The three lowest ³Pᵉ levels of Be²⁺, with all forces screened at κ = 0.06

Two electrons move in continuous space around a fixed nucleus of charge 4. In atomic units,
H = p₁²/2 + p₂²/2 − 4exp(−0.06r₁)/r₁ − 4exp(−0.06r₂)/r₂ + exp(−0.06r₁₂)/r₁₂.
The ³Pᵉ sector has L = 1, even parity and antisymmetry in the positions of 1 and 2. It has no s orbitals, so its continuum starts at E∞, the screened 2p energy of Be³⁺. Enclose its lowest levels E₁ ≤ E₂ ≤ E₃, relative to the binding energies Bₖ = E∞ − Eₖ, taking the bound on E₄ from a homotopy.

Bounds and the final ranges are rounded outwards (lower ends down, upper ends up), but Ritz values along the path to the nearest. Gaps, shortfalls and margins come from the printed numbers, unless stated otherwise.

The start. Dropping exp(−0.06r₁₂)/r₁₂ leaves H(0), two electrons in −4exp(−0.06r)/r. Counting nodes in interval arithmetic gives −1.768747662 ≤ E∞ ≤ −1.768747661. Every other orbital with l ≥ 1 lies above −0.67, and twice that exceeds E∞, so below E∞ one electron stays in 2p. Screening raises a level by between 0 and 0.24:
orbital | Coulomb | screened ≥ | Coulomb + 0.24
2p | −2.00000 | −1.76875 | −1.76000
3p | −0.88889 | −0.66997 | −0.64889
4p | −0.50000 | −0.29701 | −0.26000
5p | −0.32000 | −0.13562 | −0.08000
6p | −0.22222 | −0.05829 | 0.01778
7p | −0.16327 | −0.02085 | 0.07673
Adding E∞, the lowest ³Pᵉ levels of H(0) are at least −3.5375 (2p²), −2.4388 (2p3p), −2.0658 (2p4p), −1.9044 (2p5p), −1.8271 (2p6p) and −1.7896 (2p7p).

The homotopy. H(t) = H(0) + t exp(−0.06r₁₂)/r₁₂ increases with t, so a lower bound on a level holds for all later t. Each step picks a t at which level j is still under the known bound ρ on level j + 1, and bounds level j by Temple's inequality, Eⱼ ≥ ⟨H⟩ − σ²/(ρ − ⟨H⟩), for a function of 93 terms with variance σ². It starts from H(0)'s level 6, and rounds each bound down:
t | known | ⟨H(t)⟩ | σ² | new
0.925 | E₆ ≥ −1.7896 | −1.79046 | 6.61e-7 | E₅ ≥ −1.7913
1 | E₅ ≥ −1.7913 | −1.82837 | 1.53e-6 | E₄ ≥ −1.8285
So the index falls from 6 to 4, and that level's Ritz value at t = 1 is −1.8284.

The lowest Ritz values along the path, in the homotopy's space of 93 terms:
t | E₁ | E₂ | E₃ | E₄ | E₅
0 | −3.5375 | −2.4387 | −2.0657 | −1.9044 | −1.8270
0.25 | −3.3905 | −2.3591 | −2.0254 | −1.8826 | −1.8154
0.5 | −3.2483 | −2.2842 | −1.9878 | −1.8627 | −1.8051
0.75 | −3.1110 | −2.2139 | −1.9529 | −1.8446 | −1.7960
1 | −2.9784 | −2.1485 | −1.9207 | −1.8284 | −1.7883

Temple and Lehmann. Take the bound on E₄ as ρ = −1.8285. No level lies between E₃ and ρ, so (H − E₃)(H + 1.8285) ≥ 0. Any ψ with ⟨H⟩ < −1.8285 and variance σ² then gives E₃ ≥ ⟨H⟩ − σ²/(−1.8285 − ⟨H⟩). Temple's bound uses the third Rayleigh–Ritz function, and Lehmann's the function that maximizes the right-hand side, among
ψ = AP(Ω) exp(−2r₁ − 0.98r₂) + AP(Ω − 2) exp(−3r₁ − 3r₂) − (1 ↔ 2),
where wⱼ = xⱼ + iyⱼ, A = w₁z₂ − z₁w₂, and each P(n) is any polynomial of degree n in r₁, r₂, r₁₂ (absent for n < 0). The table gives the Ritz upper bound, that function's variance, the two lower bounds, and the gap from Lehmann to Ritz.
Ω | terms | Ritz | σ² | Temple | Lehmann | gap/B₃ | seconds
1 | 4 | −0.91 | 1.46 | – | – | – | 0.09
2 | 11 | −1.877 | 0.0638 | −3.2 | −2.16 | 1.9 | 0.2
3 | 23 | −1.916 | 0.007353 | −2.001 | −1.931 | 0.099 | 0.4
4 | 42 | −1.9203 | 0.00128 | −1.935 | −1.9215 | 0.0079 | 0.8
5 | 69 | −1.920712 | 1.06e-4 | −1.9219 | −1.920785 | 4.8e-4 | 2
6 | 106 | −1.9207377 | 9.69e-6 | −1.92085 | −1.9207436 | 3.9e-5 | 4
7 | 154 | −1.92073931 | 5.71e-7 | −1.9207456 | −1.92073983 | 3.4e-6 | 7
Up to Ω = 1 the Ritz value exceeds −1.8285, so no lower bound is given. At Ω = 3, by the unrounded values, Lehmann gives up about 0.0023 in ⟨H⟩ to cut σ² from 0.007353 to 0.00137. Interval arithmetic certifies −1.92073983 ≤ E₃ ≤ −1.92073931, and the upper bound gives the scale B₃ ≈ 0.1520.

A certificate of 10 terms:
ψ = (1 − 0.6r₂ − 0.12r₁ + 0.059r₁r₁₂ + 0.041r₁r₂² − 0.05r₁r₂r₁₂ + 0.0042r₂⁴ − 0.0072r₁r₂³ + 0.0076r₁r₂²r₁₂) A exp(−2r₁ − 0.98r₂) + (0.6r₂r₁₂) A exp(−3r₁ − 3r₂) − (1 ↔ 2)
has ⟨H⟩ ≈ −1.9182 and σ² ≈ 0.00153. Subtracting 0.00153/0.0897 gives E₃ ≥ −1.936, which is 0.10 B₃ short of the upper bound. Refitting without each term in turn, with unrounded coefficients, multiplies the shortfall by 11, 12, 2.3, 1.6, 2.1, 1.8, 17, 1.7, 1.7, 1.7.

Where the slack in E₃ is. By quadrature, each range of the larger distance holds these shares of the Ritz function's probability and variance:
max(r₁, r₂) | probability at Ω = 6 | σ² at Ω = 3 | σ² at Ω = 6
below 0.5 | < 0.1% | 34.1% | 51.9%
0.5 to 2 | 4.0% | 36.0% | 20.6%
2 to 8 | 50.1% | 24.3% | 17.2%
8 to 20 | 45.9% | 5.6% | 10.0%
above 20 | < 0.1% | < 0.1% | 0.3%

Level 2. The lower bound on E₃, rounded down, now serves as ρ = −1.921, with
ψ = AP(Ω) exp(−2r₁ − 1.3r₂) + AP(Ω − 2) exp(−3r₁ − 3r₂) − (1 ↔ 2).
Ω | terms | Ritz | σ² | Temple | Lehmann | gap/B₂ | seconds
1 | 4 | −2.10 | 0.0618 | −2.45 | −2.39 | 0.76 | 0.1
2 | 11 | −2.1466 | 0.00508 | −2.170 | −2.1544 | 0.021 | 0.3
3 | 23 | −2.14839 | 5.54e-4 | −2.1509 | −2.14914 | 0.0020 | 0.5
4 | 42 | −2.148500 | 3.16e-5 | −2.14864 | −2.148587 | 2.3e-4 | 0.9
5 | 69 | −2.1485034 | 3.45e-6 | −2.148519 | −2.1485131 | 2.6e-5 | 2
6 | 106 | −2.14850360 | 3.07e-7 | −2.1485050 | −2.14850461 | 2.7e-6 | 3
So −2.14850461 ≤ E₂ ≤ −2.14850360, and the upper bound gives the scale B₂ ≈ 0.3798.

A certificate of 9 terms:
ψ = (1 − 0.22r₁ − 0.26r₂² − 0.039r₂r₁₂ + 0.1r₁r₁₂ + 0.028r₁r₂² − 0.041r₁r₂r₁₂) A exp(−2r₁ − 1.3r₂) + (0.45 + r₂r₁₂) A exp(−3r₁ − 3r₂) − (1 ↔ 2)
has ⟨H⟩ ≈ −2.14566 and σ² ≈ 0.00183. Subtracting 0.00183/0.22466 gives E₂ ≥ −2.1539, which is 0.014 B₂ short of the upper bound. Refitted without each term in turn, the shortfall grows by factors of 41, 3.1, 47, 2.1, 2.8, 1.9, 2.5, 2.5, 3.9.

What mattered for E₂. With the space at Ω = 5 restricted in one way at a time, the unrounded bounds lie this far from the unrounded Ritz value at Ω = 6, in units of B₂:
restriction | terms | Ritz above | Lehmann below
full space | 69 | 4.2e-7 | 2.5e-5
without exp(−3r₁ − 3r₂) | 56 | 4.2e-6 | 2.0e-4
no r₁₂ in P | 27 | 0.0059 | 0.035
even powers of r₁₂ in P | 42 | 4.0e-4 | 0.017
P linear in r₁₂ | 46 | 4.0e-5 | 0.0018
P quadratic in r₁₂ | 58 | 1.3e-6 | 1.0e-4

Level 1. The lower bound on E₂, rounded down, now serves as ρ = −2.149, with
ψ = AP(Ω) exp(−2r₁ − 2r₂) + AP(Ω − 2) exp(−4.4r₁ − 4.4r₂) − (1 ↔ 2).
Ω | terms | Ritz | σ² | Temple | Lehmann | gap/B₁ | seconds
0 | 1 | −2.938 | 0.1043 | −3.08 | −3.08 | 0.12 | 0.04
1 | 3 | −2.9755 | 0.0126 | −2.991 | −2.9842 | 0.0072 | 0.09
2 | 8 | −2.97838 | 6.84e-4 | −2.97921 | −2.97896 | 4.8e-4 | 0.2
3 | 16 | −2.978436 | 1.04e-4 | −2.97857 | −2.978523 | 7.2e-5 | 0.4
5 | 47 | −2.97844408 | 3.23e-6 | −2.9784480 | −2.9784465 | 2.0e-6 | 1
So −2.9784465 ≤ E₁ ≤ −2.97844408, and the upper bound gives the scale B₁ ≈ 1.210.

A certificate of 8 terms:
ψ = (1 + 0.18r₁₂ + 0.15r₂² − 0.077r₁r₂ + 0.13r₂r₁₂ − 0.054r₁₂² − 0.029r₂²r₁₂ + 0.0063r₁₂³) A exp(−2r₁ − 2r₂) − (1 ↔ 2)
has ⟨H⟩ ≈ −2.977949 and σ² ≈ 6.59e-4. Subtracting 6.59e-4/0.828949 gives E₁ ≥ −2.97875, which is 2.5e-4 B₁ short of the upper bound. Refitted without each term in turn, the shortfall grows by factors of 370, 14, 16, 6.6, 4.1, 4.0, 1.9, 1.9.

Uncertified moments of three trial functions for E₁, where a cusp is the mean logarithmic slope of ψ/A at contact:
function | Ritz, Ω = 2 | Lehmann, Ω = 2 | Ritz, Ω = 5
⟨r₁⟩ = ⟨r₂⟩ | 1.382 | 1.377 | 1.383
⟨r₁₂⟩ | 2.043 | 2.032 | 2.044
⟨1/r₁₂⟩ | 0.5774 | 0.5797 | 0.5772
cusp in r₁ (Kato's value: −2) | −2.010 | −2.009 | −1.993
cusp in r₁₂ (Kato's value: 0.25) | 0.198 | 0.216 | 0.247

What the starting level buys:
start at t = 0 | steps in t | E₄ ≥ | margin over E₃'s upper bound, in B₃
E₄ ≥ −1.9044 | none | −1.9044 | 0.11
E₅ ≥ −1.8271 | 1 | −1.8296 | 0.60
E₆ ≥ −1.7896 | 0.925, 1 | −1.8285 | 0.61

What follows. One unit of energy is about 27.211 eV, and the approximate values come from the lower ends. The last 2 columns show how far each lower bound falls short of the best upper one, divided by that level's scale.
k | Bₖ | ≈ Bₖ in eV | H(0) | Lehmann
1 | 1.20969641 to 1.20969884 | 32.9 | 0.46 | 2.0e-6
2 | 0.37975593 to 0.37975695 | 10.3 | 0.76 | 2.7e-6
3 | 0.15199164 to 0.15199217 | 4.14 | 0.95 | 3.4e-6
The fourth ³Pᵉ level is bound by at most 0.060.